Spin conditions in density-matrix bounds: NaO, (5e, 7o)

The bond length is set to 2.02 Å. H is the Coulomb Hamiltonian of 5 electrons in the 7 natural orbitals of a ²B₁ CASSCF/cc-pVDZ solution, with 7 inner orbitals (5 a₁, 1 b₁, 1 b₂) kept full. This finite model is defined by its integrals in double precision, and its lower bounds say nothing about the continuum.

Orbitals (C2v labels; main atomic weights; outer means beyond the valence shells):
1 (a₁): σ on O; O 2p 79%, O 2s 14%
2 (b₂), 3 (b₁): O 2pπ
4 (a₁): outer O pσ
5 (b₂), 6 (b₁): outer O pπ
7 (a₁): outer O d

The determinant Φ with occupations |2210000⟩ and unpaired spins up lies at −236.6650 hartree. E is H's lowest doublet eigenvalue, in millihartree (mEh) from there, and −E will be called the correlation energy. How much does each way of imposing the spin tighten the lower bound, and can the bounds order the doublet and the quartet of this H?

Energy bounds are rounded outwards (lower ones down, upper ones up). The gaps and percentages that follow come from the printed numbers.

⟨H⟩ is linear in the one- and two-electron density matrices (the moments), so its minimum under conditions that every state obeys is a lower bound, here certified in interval arithmetic. The minimizing moments are called the optimum. With annihilators a, occupations n = a†a and their total N, ⟨B†B⟩ ≥ 0 for any linear combination B of monomials aa (D), a†a† (Q) or a†a (G). For aaa (T1) or a†aa (T2), the three-electron terms cancel in ⟨B†B + BB†⟩ ≥ 0. T2′ is ⟨B†B + CC†⟩ ≥ 0, where C is of type a†aa and B adds single annihilators to it.

Full CI (124 ²B₁ functions) gives a state Ψ with the leading weights |2210000⟩ 0.970, |1111100⟩ 0.0082, |0212000⟩ 0.0055, |2010200⟩ 0.0053, |2100110⟩ 0.0041, |1201010⟩ 0.0037 and occupations 1.975, 1.974, 0.992, 0.025, 0.025, 0.009, 0.001. Another doublet lies only about 5.4 mEh higher, so an optimum may resemble a mixture of states more than Ψ. Ψ proves E ≤ −73.959 and is numerically exact, so a lower bound's gap to that is its own slack. The lowest quartet (⁴B₁, led by |2110100⟩ 0.755, |1211000⟩ 0.228) is at most 612.270 and the lowest sextet (⁶B₁, led by |1111100⟩ 0.993, |1101110⟩ 0.0061) is at most 1327.6.

With only ⟨X(N − 5)⟩ = 0, for X = 1 or a†a, every spin is admitted. ⟨X(S_z − 1/2)⟩ = 0 admits every S ≥ 1/2. ⟨S²⟩ = 3/4 can also be put on spin-averaged moments. One can also fix ⟨S²⟩ together with any S_z of the doublet. In the top component, S_z = 1/2, which is Ψ's and has 3 ↑ and 2 ↓ electrons, ⟨S₋S₊⟩ = 3/4 − 1/2×3/2 = 0, so ⟨XS₊⟩ = 0 as well.

Lower bounds on E, with gaps over the correlation energy:
imposed | moments | DQG | DQG+T1 | DQG+T1+T2′ | seconds | ⟨S²⟩ at DQG
no spin | 209 | −85.92 (16%) | −83.41 (13%) | −74.389 (0.58%) | 0.1/0.2/1.2 | 0.78
S², averaged | 209 | −85.35 (15%) | −83.33 (13%) | −74.328 (0.50%) | 0.1/0.2/1 | 0.75
S_z = 1/2 alone | 503 | −79.94 (8.1%) | −77.28 (4.5%) | −74.160 (0.27%) | 0.4/0.7/5.9 | 0.76
S², S_z = 1/2, S₊ | 503 | −79.29 (7.2%) | −77.07 (4.2%) | −74.155 (0.27%) | 0.5/1.0/6.3 | 0.75

The top component closes 53% of the averaged DQG gap.

With S_z = 1/2 alone, the DQG optimum breaks ⟨XS₊⟩ = 0 for X = a†₃↓a₃↑.
term of XS₊ | Ψ | that optimum
a†₁↑a†₃↓a₃↑a₁↓ | 0.000 | −0.001
a†₂↑a†₃↓a₃↑a₂↓ | 0.000 | 0.003
n₃↓ − n₃↑n₃↓ | 0.001 | 0.006
a†₃↓a†₄↑a₄↓a₃↑ | 0.000 | 0.001
a†₃↓a†₅↑a₅↓a₃↑ | 0.000 | 0.000
a†₃↓a†₆↑a₆↓a₃↑ | 0.000 | −0.002
a†₃↓a†₇↑a₇↓a₃↑ | 0.000 | 0.000
sum | 0.001 (0 before rounding) | 0.007

Even in the top component, the DQG optimum violates T1, for example on orbitals 2 [O 2pπ] and 5 [outer O pπ]. For B = a₅↑a₂↓a₂↑ (braces are anticommutators), {B†, B} = n₂↑n₂↓n₅↑ + (1−n₂↑)(1−n₂↓)(1−n₅↑) = 1 − n₂↑ − n₂↓ − n₅↑ + n₂↑n₂↓ + n₂↑n₅↑ + n₂↓n₅↑ has the mean 0.0010 in Ψ, but −0.0007 in that optimum. Alone, this inequality gains next to nothing.

There too, the DQG optimum violates T2, for example on orbitals 1 [σ on O], 2 [O 2pπ] and 4 [outer O pσ]. For B = a†₂↑a₄↓a₁↓, {B†, B} = n₁↓(1−n₂↑)n₄↓ + (1−n₁↓)n₂↑(1−n₄↓) = n₂↑ − n₁↓n₂↑ + n₁↓n₄↓ − n₂↑n₄↓ has the mean 0.0013 in Ψ, but −0.0008 in that optimum. Alone, this inequality gains next to nothing.

With averaged moments, the DQG optimum violates T1, for example on orbitals 3 [O 2pπ] and 6 [outer O pπ]. For B = a₆↑a₃↓a₃↑, {B†, B} = n₃↑n₃↓n₆↑ + (1−n₃↑)(1−n₃↓)(1−n₆↑) = 1 − n₃↑ − n₃↓ − n₆↑ + n₃↑n₃↓ + n₃↑n₆↑ + n₃↓n₆↑ has the mean 0.0042 in the averaged Ψ, but −0.0012 in that optimum.

The quartet is bounded with averaged moments and ⟨S²⟩ = 15/4. With the top component's bounds and the two trial energies, that encloses its height above the doublet.
conditions | quartet ≥ | at least | at most
DQG | 408 | 408 − (−73.959) = 481.959 | 612.270 − (−79.29) = 691.560
DQG+T1 | 438.1 | 438.1 − (−73.959) = 512.059 | 612.270 − (−77.07) = 689.340
DQG+T1+T2′ | 442.7 | 442.7 − (−73.959) = 516.659 | 612.270 − (−74.155) = 686.425
DQG proves that the doublet is the lower of the two in these orbitals, and the last rung pins the splitting to a width of 169.766, or 25% of the trial energies' difference.